The best order of 6 unequal line charges in a linear harmonic trap

6 classical particles move on the x axis: 2 of kind A (charge q = 2, trap energy x² − 0.2x), 2 of kind B (charge q = 3, trap energy 1.5x²) and 2 of kind C (charge q = 4, trap energy 2x² − 0.4x). A pair at distance r adds −qq′ ln r. Find the order in the ground state, and enclose its energy E₀.

Bounds, including the cost of other orders, are rounded outwards (lower ones down, upper ones up), and the closest rival's energy down and its slack up. Percentages come from the printed bounds.

In a fixed order each pair energy is convex in x′ − x, so it lies above its tangent at trial positions, a constant force qq′/r. The particles then decouple. With G the net force on one from the others and the linear term, minimizing kx²/2 − Gx, where k = q, gives E ≥ E_trial − Σ (kx − G)²/(2k) for that whole order. Take BBCCAA at −4.02, −2.24, −0.41, 1.55, 3.18, 4.53. For each later particle, a row gives the distance, the pair energy and the force on that particle.
B₁ | 1.78, −5.18952, 5.056 | 3.61, −15.40449, 3.324 | 5.57, −20.60874, 2.154 | 7.2, −11.84449, 0.833 | 8.55, −12.87559, 0.702
B₂ | 1.83, −7.25179, 6.557 | 3.79, −15.98839, 3.166 | 5.42, −10.14057, 1.107 | 6.77, −11.47501, 0.886
C₃ | 1.96, −10.76711, 8.163 | 3.59, −10.22522, 2.228 | 4.94, −12.77892, 1.619
C₄ | 1.63, −3.90864, 4.908 | 2.98, −8.73539, 2.685
A₅ | 1.35, −1.20042, 2.963
particle | G | kx | slack
B₁ | −12.069 | −12.06 | 1.4×10⁻⁵
B₂ | −6.66 | −6.72 | 0.00060
C₃ | −1.729 | −1.64 | 0.00099
C₄ | 6.29 | 6.2 | 0.0010
A₅ | 6.313 | 6.36 | 0.00055
A₆ | 9.055 | 9.06 | 6.3×10⁻⁶
The rows' pair energies sum to −65.92283 − 44.85576 − 33.77125 − 12.64403 − 1.20042, and the trap adds 65.54350. The minimum for BBCCAA is therefore in [−92.8540, −92.8507].

trial for BBCCAA | lower | upper | gap/(Σ_pairs qq′)
equal spacing 1.7 from −3.85, matched to the equilibrium | −94.8 | −91.9 | 2.2%
equilibrium rounded to 0.1 | −92.892 | −92.832 | 0.045%
equilibrium rounded to 0.01 | −92.8540 | −92.8507 | 0.0025%
equilibrium rounded to 0.001 | −92.851448 | −92.851433 | 1.1×10⁻⁵%
Here Σ_pairs qq′ = 133.

The closest rival, BBCACA, taken at −4.02, −2.24, −0.43, 1.08, 2.65, 4.48, has the unbalanced forces −0.02, −0.008, −0.03, 0.05, −0.028, 0.016, so it can't go below its energy less its slack, −92.657 − 0.001 = −92.658. Certifying all 90 orders at their equilibria, in interval arithmetic, took 0.1 s. The table has the lowest 14 and the highest two.
rank | order | spacings | E, at least
1 | BBCCAA | 1.78, 1.82, 1.97, 1.62, 1.35 | −92.851438
2 | BBCACA | 1.78, 1.81, 1.52, 1.56, 1.83 | −92.657
3 | BBACCA | 1.77, 1.37, 1.51, 2.02, 1.85 | −92.641
4 | BABCCA | 1.53, 1.35, 1.76, 2.02, 1.85 | −92.376
5 | ABBCCA | 1.57, 1.61, 1.77, 2.03, 1.85 | −92.239
6 | BCBCAA | 2.03, 1.76, 1.77, 1.62, 1.35 | −92.147
7 | BBACAC | 1.76, 1.36, 1.50, 1.54, 1.68 | −92.145
8 | BBCAAC | 1.78, 1.81, 1.49, 1.12, 1.66 | −92.116
9 | BBAACC | 1.76, 1.34, 1.08, 1.50, 2.16 | −91.982
10 | BCBACA | 2.03, 1.74, 1.33, 1.56, 1.83 | −91.933
11 | BABCAC | 1.53, 1.35, 1.75, 1.55, 1.69 | −91.883
12 | BACBCA | 1.55, 1.57, 1.72, 1.82, 1.84 | −91.80
13 | BABACC | 1.53, 1.34, 1.31, 1.51, 2.16 | −91.75
14 | ABBCAC | 1.57, 1.61, 1.76, 1.55, 1.69 | −91.75
89 | CAACBB | 1.65, 1.11, 1.48, 1.75, 1.76 | −88.31
90 | CCAABB | 2.15, 1.49, 1.07, 1.29, 1.74 | −88.14
The first equilibrium's energy is at most −92.851437. So −92.851438 ≤ E₀ ≤ −92.851437, and the ground state is BBCCAA. Any other order costs at least 0.19 more, about 0.14% of Σ_pairs qq′.